Using the spin of an open shell in a 2-RDM bound: 7 electrons in 6 orbitals of the radical C=C[S] with its C2–S bond stretched to 2.65 Å

The radical C₂H₃S (SMILES C=C[S], with its heavy atoms numbered from the left), with its C2–S bond stretched from 1.71 to 2.65 Å. It lies in the xy plane. Bond lengths in Å: C1–C2 1.34. We keep 7 electrons in 6 atom-centred combinations of ROHF/cc-pVDZ orbitals of the doublet, and freeze the other 24. They are 1 = sp(C2→S), 2 = p(S→C2), 3 = pz(C1), 4 = pz(C2), 5 = p(S), 6 = pz(S).

H = Σ h_pq E_pq + ½ Σ (pq|rs)(E_pq E_rs − δ_qr E_ps), where E_pq = a_p†a_q + b_p†b_q, and a and b annihilate up and down electrons. Our bounds are for this finite model, defined by these rounded integrals, with h_pq = h_qp, (pq|rs) = (qp|rs) = (rs|pq) and all others zero. All energies are in millihartree.
h11 = −2149, h22 = −2299, h33 = −1577, h44 = −1965, h55 = −2221, h66 = −2234, h12 = −97, h15 = −3, h25 = −4, h34 = −131, h36 = 2, h46 = −13
(11|11) = 650, (11|22) = 272, (11|33) = 313, (11|44) = 548, (11|55) = 218, (11|66) = 218, (22|22) = 476, (22|33) = 165, (22|44) = 226, (22|55) = 415, (22|66) = 419, (33|33) = 606, (33|44) = 335, (33|55) = 144, (33|66) = 143, (44|44) = 610, (44|55) = 187, (44|66) = 188, (55|55) = 469, (55|66) = 422, (66|66) = 480
(12|12) = 8, (13|13) = 2, (14|14) = 40, (15|15) = 1, (16|16) = 1, (23|23) = 1, (24|24) = 1, (25|25) = 28, (26|26) = 28, (34|34) = 7, (56|56) = 26
(11|12) = −8, (11|34) = −15, (22|12) = 2, (22|34) = −2, (33|12) = −7, (33|15) = 2, (33|25) = 4, (33|34) = −12, (33|36) = 1, (33|46) = −1, (44|12) = −14, (44|34) = −11, (44|46) = −3, (55|12) = −3, (55|34) = −1, (55|46) = −2, (66|12) = −4, (66|34) = −1, (66|46) = −2
(12|34) = 1, (12|46) = 1, (13|14) = −4, (14|16) = 1, (14|26) = 4, (15|25) = −1, (16|26) = −1, (24|26) = 1

How cheaply can we narrow the window on the energy E of the lowest doublet, and how much comes from its spin alone? The variational 2-RDM (two-electron reduced density matrix) lower bound, or bootstrap, is a semidefinite program. Its unknowns are the one- and two-body moments (expectation values), and it minimizes ⟨H⟩ under conditions that the true state meets. The moments that it finds, the minimizer, need not be those of any state. They can be taken real, and averaged over spin rotations and the changes of orbitals' signs that leave H unchanged. For an open shell, averaging over rotations makes the program smaller but the bound weaker. We start with the sum rules ⟨N⟩ = 7, ⟨E_pq N⟩ = 7⟨E_pq⟩ and ⟨S²⟩ = ¾, and with ⟨O†O⟩ ≥ 0 for every O that removes two electrons (the P condition), adds two (Q) or moves one (G). Our plan from the start is to take the state with Sz = S in place of the average over rotations. In the first step we compare that with some cheap conditions, and then we set a target for the gap. At each later step we try further conditions, going on to larger ones, up to a limit, if none gains much. We shortlist them by their results, and from that list keep the cheapest that meets the target, or else the cheapest that gains at least half as much as the best.

For orbital 1, say, α1 = a1†a1, β1 = b1†b1, α1′ = 1 − α1, n1 = E11, m1 = 2 − n1, q1 = n1 − 1, S1 is its spin, and s1 projects on single occupation. A configuration lists the number of electrons in each orbital. The upper bound comes from a trial state, here the lowest doublet eigenvector, at −9048.604. Its main configurations, with their weights rounded down, are 111121 50.0%, 021121 13.5%, 112021 10.9%, 110221 10.6%, 201121 5.4%, 020221 4.2%. Numbers are computed in floating point unless they are called proved. Proved bounds are rounded outwards. Unproved energies and gains can be off by 1 in their last digit, as we round them so that they add up. Working uses the printed numbers, an expectation value given without working uses the unrounded moments, and a 0 may be a small number rounded.

Step 1. P, Q and G give −9056.011, which leaves a gap of 7.407. We show a few of the moments, rounded, in units of 10⁻⁴. We mostly pick ones that differ a lot from the trial state's, or that a test below depends on.
moment | meaning | trial state | minimizer
m5 | holes in p(S) | 5 | 1256
q6 | excess electrons in pz(S) | 34 | 1312
s1 | sp(C2→S) singly occupied | 7198 | 7273
q1q2 | excess electrons in sp(C2→S) times excess electrons in p(S→C2) | −2795 | −2738
S1·S2 | spin correlation of sp(C2→S) and p(S→C2) | −5226 | −5413
S2·S6 | spin correlation of p(S→C2) and pz(S) | 780 | 1001
E64 | an electron from pz(C2) to pz(S) | 718 | 1154
Against the trial state, the minimizer changes the terms of H that move no electrons by −10.97. Among the others, it saves most on moving an electron from pz(C2) to pz(S) (−1.91).

To find the numbered tests, we scan thousands of simple inequalities and equations at the minimizer, and pick a few that it breaks, favouring short ones with a large estimated gain.

(1) W = 5 S1·S2 − 3 S2·S6 vanishes unless p(S→C2) has an unpaired electron. If only orbital 1 has one too, W ≥ −15/4, and if only 6 has, W ≥ −¾. If both have, W is ½ in the quartet and −4 or 3 in the doublets. So W ≥ −4 s2.
⟨4 s2 + 5 S1·S2 − 3 S2·S6⟩ = 4(7230) + 5(−5413) − 3(1001) = −1148, which is impossible. The trial state gives 324.

(2) X = α1 + β1 + α2 − 1 takes integer values, so X(X − 1) ≥ 0.
⟨½X(X − 1)⟩ = ⟨1 − α1 − β1 − α2 + α1β1 + α1α2 + β1α2⟩ = 10000 − 4412 − 4412 − 5609 + 776 + 22 + 3630 = −5, which is impossible. The trial state gives 3.4.

Erdahl's T2 condition is ⟨O†O + OO†⟩ ≥ 0 for any sum O of products of a creator followed by two annihilators. The three-body terms cancel.
(3) This tests the spins and occupations of sp(C2→S), p(S→C2) and pz(S) with the T2 operators u = b2†a1a2, v = b5†a1a5 and w = b6†a1a6, writing (u,v) for ⟨u†v + vu†⟩.
(u,u) = ⟨α1α2β2′ + α1′α2′β2⟩ = ⟨β2 + α1α2 − α1β2 − α2β2⟩ = 5609 + 22 − 3630 − 1994 = 7
(v,v) = ⟨α1α5β5′ + α1′α5′β5⟩ = ⟨α5′ − α1α5′ + α1β5′ − α5′β5′⟩ = 628 − 326 + 224 − 26 = 500
(w,w) = ⟨α1α6β6′ + α1′α6′β6⟩ = ⟨β6 + α1α6 − α1β6 − α6β6⟩ = 5656 + 2192 − 2871 − 1332 = 3645
(u,v) = ⟨−a2†b5†b2a5⟩ = 81
(u,w) = ⟨−a2†b6†b2a6⟩ = 668
(v,w) = ⟨−a5†b6†b5a6⟩ = 3
For O = 6u − v − w, (O,O) = 36(7) + 500 + 3645 − 12(81) − 12(668) + 2(3) = −4585, which is impossible. The trial state gives 2272. Mixing in 4585/6857 ≈ 67% of the trial state would repair it, so alone it can close at most that much of the gap.

T1 is like T2, but for products of three annihilators. T2′ extends T2 by letting each of its two squares add its own single annihilators, on any of the same orbitals, to O. Braces limit O to some orbitals. Three sets in braces give the orbitals for each of O's three factors. Doublet or quartet limits O to that spin. We can ask that a few orbitals have a positive reduced density matrix, with only the electron numbers and spins that the other orbitals can complete. Its higher moments are new unknowns, shared with any other condition on those orbitals.
A condition's cost is its number of Lagrange multipliers: one for an equation or inequality, and r(r + 1)/2 for each spin block with r rows, which makes 2034 for P, Q and G. Its least eigenvalue is that of its matrix at the current minimizer, in the moments' units, with a row for each distinct product of operators. Its gain is the rise in the bound when we add it and solve again. A density matrix has a row for each allowed state. Higher moments are chosen to make the least eigenvalue as large as possible, even where kept conditions share them.
Instead of averaging over rotations, we can take the member |ψ⟩ of the multiplet with Sz = S. Its up and down moments are then separate unknowns, the sum rules say that N↑ − 4, N↓ − 3 and S₊ = Σ a_p†b_p annihilate it, and each block has one change in Sz instead of one spin.
To search for good orbitals for a type of condition, we estimate the gains of many choices, solve with up to three of the most promising, and list the best. Other candidates may just take the orbitals of a numbered test. In all we solve with 19 conditions, and list 11.
condition | cost | least eigenvalue | gain
(3) alone | 1 | – | 0.823
(3) with any coefficients | 6 | −122 | 0.826
density matrix of {1,2} | 15 | −3.7 | 0.047
(2) for every choice of orbitals | 30 | – | 0.033
density matrix of {1,2,6} | 104 | −20 | 1.030
(1) for every choice of orbitals | 120 | – | 0.206
T2 on {1,2}†{3,4}{3,4,6} | 157 | −141 | 1.383
T1 on {1,2,3,4} | 220 | −85 | 1.083
quartet T2 on {1,2,5,6} | 300 | −129 | 0.867
T2′ on {1,2,4,6}†{1,2}{2,6} | 744 | −256 | 0.872
P, Q and G for Sz = S | 5772 | – | 3.220
Taking Sz = S gains most in this table, but we put a low cap on the others' cost. Adding all of T1 instead would gain 4.414 at a cost of 2695. As planned, we take Sz = S from now on, and the gap falls to 4.187. We set a target of 0.3.

Step 2.
moment | meaning | trial state | minimizer
m5 | holes in p(S) | 5 | 1039
α5 − β5 | spin density of p(S) | 0 | 988
α6 − β6 | spin density of pz(S) | 9753 | 8666
E64 | an electron from pz(C2) to pz(S) | 718 | 990
E21q4 | an electron from sp(C2→S) to p(S→C2), times excess electrons in pz(C2) | 111 | 256

The negative eigenvalues of the whole T1 matrix, over spin orbitals, add up to −1777 in those units, with most weight on products of the orbitals 134 (16%), 234 (12%), 124 (8%) and 346 (6%). Those of T2 add up to −7366, led by 2†34 (4%), 1†12 (4%), 1†34 (4%) and 4†14 (3%).

(4) In a doublet, the spins of sp(C2→S) and p(S→C2) are correlated equally along every axis, since 3 S1z S2z − S1·S2 has spin 2, which can't couple ½ to ½.
⟨3 S1z S2z − S1·S2⟩ = ⟨½ α1α2 − ½ β1α2 − ½ α1β2 + a1†b2†b1a2 + ½ β1β2⟩ = ½(125) − ½(4153) − ½(3001) + 3502 + ½(0) = −12.5, which is impossible.

(5) This tests the amplitude for moving two electrons from p(S→C2) and pz(C2) to sp(C2→S) and pz(S) with the T2 operators u = a2†b3b4, v = a1†b3b4 and w = a2†b3b6.
(u,u) = ⟨α2′β3β4 + α2β3′β4′⟩ = ⟨α2 − α2β3 − α2β4 + β3β4⟩ = 25
(v,v) = ⟨α1′β3β4 + α1β3′β4′⟩ = ⟨α1 − α1β3 − α1β4 + β3β4⟩ = 130
(w,w) = ⟨α2′β3β6 + α2β3′β6′⟩ = ⟨α2 − α2β3 − α2β6 + β3β6⟩ = 3265
(u,v) = ⟨a2†a1 − a2†a1β3 − a2†a1β4⟩ = −58
(u,w) = ⟨−b6†b4α2 + b6†b4β3⟩ = −280
(v,w) = ⟨−a1†b6†b4a2⟩ = −546
For O = 6u + 5v + w, (O,O) = 36(25) + 25(130) + 3265 + 60(−58) + 12(−280) + 10(−546) = −4885, which is impossible. The trial state gives 258.

Spin-resolved P, Q and G count only the part of O|ψ⟩ whose spin equals its Sz = M ≥ 0. With O′ = [S₊, O] and O″ = [S₊, O′], its squared norm is ⟨O†O⟩ − ⟨O′†O′⟩/(2M + 2) + ⟨O″†O″⟩/(2(2M + 2)(2M + 3)). The quadrupole sum rules say that all two-body operators of spin 2 have zero expectation in a doublet.
We solve with 13 conditions, and list 9.
condition | cost | least eigenvalue | gain
(5) with any coefficients | 6 | −85 | 0.271
T1 on {1,2,4} | 92 | −38 | 0.221
T2 on {1,2} | 116 | 16 | 0.000
quadrupole sum rules | 120 | – | 0.127
T1 on {4}{1,2}{3,6} | 176 | −124 | 0.858
T2′ on {1,2} | 216 | 0.80 | 0.000
spin-resolved P | 786 | −6.7 | 0.020
spin-resolved Q | 786 | −13 | 0.022
spin-resolved G | 3294 | −49 | 0.320
We keep T1 on {4}{1,2}{3,6}, and the gap falls to 3.329.

Step 3.
moment | meaning | trial state | minimizer
q2 | excess electrons in p(S→C2) | 1178 | 1229
q6 | excess electrons in pz(S) | 34 | 1720
α5 − β5 | spin density of p(S) | 0 | 1578
α6 − β6 | spin density of pz(S) | 9753 | 8045
E64 | an electron from pz(C2) to pz(S) | 718 | 1033

The negative eigenvalues of T1 add up to −1490, led by 134 (10%), 124 (8%), 234 (7%) and 346 (6%). Those of T2 add up to −5793, led by 1†12 (4%), 2†34 (3%), 2†12 (3%) and 1†34 (3%).

(6) X = q1 + q2, the electrons in sp(C2→S) and p(S→C2) less 2, takes integer values, so X² ≥ X.
⟨X⟩ = ⟨q1 + q2⟩ = −1163 + 1229 = 66
⟨X²⟩ = ⟨4 − 3 α1 − 3 β1 − 3 α2 − 3 β2 + 2 α1β1 + 2 α1α2 + 2 β1α2 + 2 α1β2 + 2 β1β2 + 2 α2β2⟩ = 40000 − 3(3887) − 3(4950) − 3(6240) − 3(4988) + 2(817) + 2(130) + 2(4141) + 2(2989) + 2(12) + 2(2022) = 27
⟨½X(X − 1)⟩ = ½(27) − ½(66) = −19.5, which is impossible. The trial state gives 4.2.

We solve with 13 conditions, and list 10.
condition | cost | least eigenvalue | gain
(6) for every choice of orbitals | 15 | – | 0.070
T1 on {1,2,4} | 92 | −31 | 0.169
T2 on {1,2} | 116 | 21 | 0.000
quadrupole sum rules | 120 | – | 0.131
T2′ on {1,2} | 216 | 1.1 | 0.000
T1 on {1,4}{1,4}{1,2,3,6} | 318 | −58 | 0.566
density matrices of {1,2,3}, {1,2,4} and {1,3,4} | 654 | – | 1.655
spin-resolved Q | 786 | −7.9 | 0.037
spin-resolved P | 786 | −35 | 0.023
spin-resolved G | 3294 | −66 | 0.250
We keep the density matrices of {1,2,3}, {1,2,4} and {1,3,4}, and the gap falls to 1.674.

Step 4.
moment | meaning | trial state | minimizer
m5 | holes in p(S) | 5 | 2523
α5 − β5 | spin density of p(S) | 0 | 2454
α6 − β6 | spin density of pz(S) | 9753 | 7250
E64 | an electron from pz(C2) to pz(S) | 718 | 1022
E43E64 | electrons from pz(C1) to pz(C2) and from pz(C2) to pz(S) | 581 | 967
Against the trial state, the minimizer changes the terms of H that move no electrons by −1.51. Among the others, it saves most on moving an electron from pz(C2) to pz(S) (−1.32).

The negative eigenvalues of T1 add up to −1557, led by 234 (10%), 346 (9%), 345 (7%) and 134 (7%).

(7) In a doublet, the spins of p(S) and pz(S) are correlated equally along every axis, since 3 S5z S6z − S5·S6 has spin 2, which can't couple ½ to ½.
⟨3 S5z S6z − S5·S6⟩ = ⟨−½ α5′α6 + ½ β5′α6 + ½ α5′β6 + a5†b6†b5a6 − ½ β5′β6⟩ = −½(34) + ½(2471) + ½(30) + (−8) − ½(2467) = −8, which is impossible.

(8) This tests the amplitude for moving an electron from pz(C1) to pz(S) with the T1 operators u = a3b3b4, v = b1a2b3, w = a2b2b4 and x = a3b4b6.
(u,u) = ⟨α3β3β4 + α3′β3′β4′⟩ = ⟨1 − α3 − β3 − β4 + α3β3 + α3β4 + β3β4⟩ = 23
(v,v) = ⟨β1α2β3 + β1′α2′β3′⟩ = ⟨1 − β1 − α2 − β3 + β1α2 + β1β3 + α2β3⟩ = 3263
(w,w) = ⟨α2β2β4 + α2′β2′β4′⟩ = ⟨1 − α2 − β2 − β4 + α2β2 + α2β4 + β2β4⟩ = 1611
(x,x) = ⟨α3β4β6 + α3′β4′β6′⟩ = ⟨1 − α3 − β4 − β6 + α3β4 + α3β6 + β4β6⟩ = 3155
(u,v) = ⟨a3†b4†b1a2⟩ = 97
(u,w) = ⟨a3†b3†b2a2⟩ = −42
(u,x) = ⟨b6†b3 − b6†b3α3 − b6†b3β4⟩ = 305
(v,w) = ⟨−b2†b4†b3b1⟩ = −2170
(v,x) = 0
(w,x) = ⟨−a3†b6†b2a2⟩ = −15
For O = 11u − v − w − x, (O,O) = 121(23) + 3263 + 1611 + 3155 − 22(97) − 22(−42) − 22(305) + 2(−2170) + 2(0) + 2(−15) = −1478, which is impossible. The trial state gives 631. So alone it can close at most 1478/2109 ≈ 70% of the gap.

We solve with 28 conditions, and list 12. From a long list like this one we also drop some at random, but never the best of all.
condition | cost | least eigenvalue | gain
(8) alone | 1 | – | 0.050
(8) with any coefficients | 10 | −12 | 0.053
quadrupole sum rules | 120 | – | 0.183
density matrix of {3,4,6} | 218 | – | 0.311
T1 on {1,4}{1,4}{1,2,3,6} | 318 | −32 | 0.111
density matrices of {1,2,5}, {2,3,4} and {3,4,6} | 654 | – | 0.443
spin-resolved P | 786 | −25 | 0.008
spin-resolved Q | 786 | −12 | 0.017
density matrices of {1,2,5}, {1,2,6}, {2,3,4} and {3,4,6} | 872 | – | 0.449
T1 on {1,2,4}{1,3,6}{2,3,4,6} | 2272 | −78 | 0.719
T1 on {1,2,3,4,6} | 2660 | −88 | 0.790
spin-resolved G | 3294 | −83 | 0.166
The last addition has raised the gain of the quadrupole sum rules from 0.131 to 0.183. We keep the density matrices of {1,2,5}, {2,3,4} and {3,4,6}, and the gap falls to 1.231.

Step 5.
moment | meaning | trial state | minimizer
m5 | holes in p(S) | 5 | 1941
α5 − β5 | spin density of p(S) | 0 | 1888
α6 − β6 | spin density of pz(S) | 9753 | 7835
E64 | an electron from pz(C2) to pz(S) | 718 | 925
E12E64 | electrons from p(S→C2) to sp(C2→S) and from pz(C2) to pz(S) | 887 | 1335

The negative eigenvalues of T1 add up to −1177, led by 234 (8%), 345 (8%), 126 (7%) and 346 (7%). Those of T2 add up to −3937, led by 6†34 (3%), 1†34 (3%), 2†34 (3%) and 6†12 (3%).

(9) This tests the amplitude for moving two electrons from p(S→C2) and pz(C2) to sp(C2→S) and pz(S) with the T1 operators u = b2b3b4 and v = b1b3b6.
(u,u) = ⟨β2β3β4 + β2′β3′β4′⟩ = ⟨1 − β2 − β3 − β4 + β2β3 + β2β4 + β3β4⟩ = 10000 − 4966 − 4759 − 5176 + 2399 + 2543 + 25 = 66
(v,v) = ⟨β1β3β6 + β1′β3′β6′⟩ = ⟨1 − β1 − β3 − β6 + β1β3 + β1β6 + β3β6⟩ = 10000 − 4952 − 4759 − 2061 + 2290 + 1041 + 1015 = 2574
(u,v) = ⟨b1†b6†b4b2⟩ = 472
For O = 6u − v, (O,O) = 36(66) + 2574 − 12(472) = −714, which is impossible. The trial state gives 313. So alone it can close at most 714/1027 ≈ 70% of the gap.

We solve with 16 conditions, and list 12.
condition | cost | least eigenvalue | gain
(9) alone | 1 | – | 0.020
(9) with any coefficients | 3 | −20 | 0.020
T2 on {1,2} | 116 | 30 | 0.000
quadrupole sum rules | 120 | – | 0.100
T1 on {1,3}{3,4}{1,2,6} | 758 | −45 | 0.174
spin-resolved Q | 786 | −5.7 | 0.010
spin-resolved P | 786 | −24 | 0.014
density matrices of {1,2,6}, {1,3,5}, {1,3,6} and {1,4,5} | 872 | – | 0.011
spin-resolved G | 3294 | −37 | 0.085
T2 on {1,2,4,6} | 8432 | −84 | 0.052
all of T1 | 8610 | −95 | 0.574
T2′ on {1,2,4,6}†{1,2,3}{1,2,4} | 8790 | −98 | 0.126
We keep all of T1, and the gap falls to 0.657.

Step 6.
moment | meaning | trial state | minimizer
m5 | holes in p(S) | 5 | 1036
q6 | excess electrons in pz(S) | 34 | 1061
α5 − β5 | spin density of p(S) | 0 | 1002
α6 − β6 | spin density of pz(S) | 9753 | 8730
E64 | an electron from pz(C2) to pz(S) | 718 | 822

The negative eigenvalues of T2 add up to −248, led by 1†12 (6%), 1†22 (5%), 2†11 (5%) and 2†12 (5%).

We solve with 9 conditions, and list 8.
condition | cost | least eigenvalue | gain
quadrupole sum rules | 120 | – | 0.034
density matrix of {1,2,6} | 218 | – | 0.000
spin-resolved Q | 786 | −1.3 | 0.004
spin-resolved P | 786 | −4.2 | 0.005
density matrices of {1,2,6}, {1,3,5}, {1,3,6} and {1,4,5} | 872 | – | 0.000
spin-resolved G | 3294 | −4.9 | 0.026
T2′ on {1,2,4,5,6}†{1,2,5,6}{1,2,5,6} | 15450 | −3.0 | 0.018
T2 on {1,2,3,4,5,6}†{1,2,4,5,6}{1,2,4,5,6} | 47970 | −9.3 | 0.236
We keep T2 on {1,2,3,4,5,6}†{1,2,4,5,6}{1,2,4,5,6}, and the gap falls to 0.421.

We stop here, at our limit of six steps.

The bound falls short of the target. All three spin-resolved conditions and the quadrupole sum rules, in place of our additions, would leave 3.715. Leaving out each addition in turn would lose 0.000, 0.027, 0.054, 0.299 and 0.236. For comparison, P, Q and G for Sz = S would leave 0.906 with all of T1 at a cost of 8610, or 0.183 with all of T2′ at a cost of 109632.

For the conditions that we kept, the Lagrange multipliers write H as a constant plus terms with nonnegative expectation values (a sum-of-squares certificate, too long to print). Rounding them and the trial state, checking in exact arithmetic and rounding the result outwards proves −9049.026 ≤ E ≤ −9048.603.
Evaluating the certificate in the trial state shows where the remaining gap is, rounded so as to add up: 0.002 in P, 0.030 in Q, 0.174 in G, 0.020 in the density matrices of {1,2,3}, {1,2,4} and {1,3,4}, 0.019 in the density matrices of {1,2,5}, {2,3,4} and {3,4,6}, 0.060 in all of T1 and 0.116 in T2 on {1,2,3,4,5,6}†{1,2,4,5,6}{1,2,4,5,6}. The other condition has under 0.001.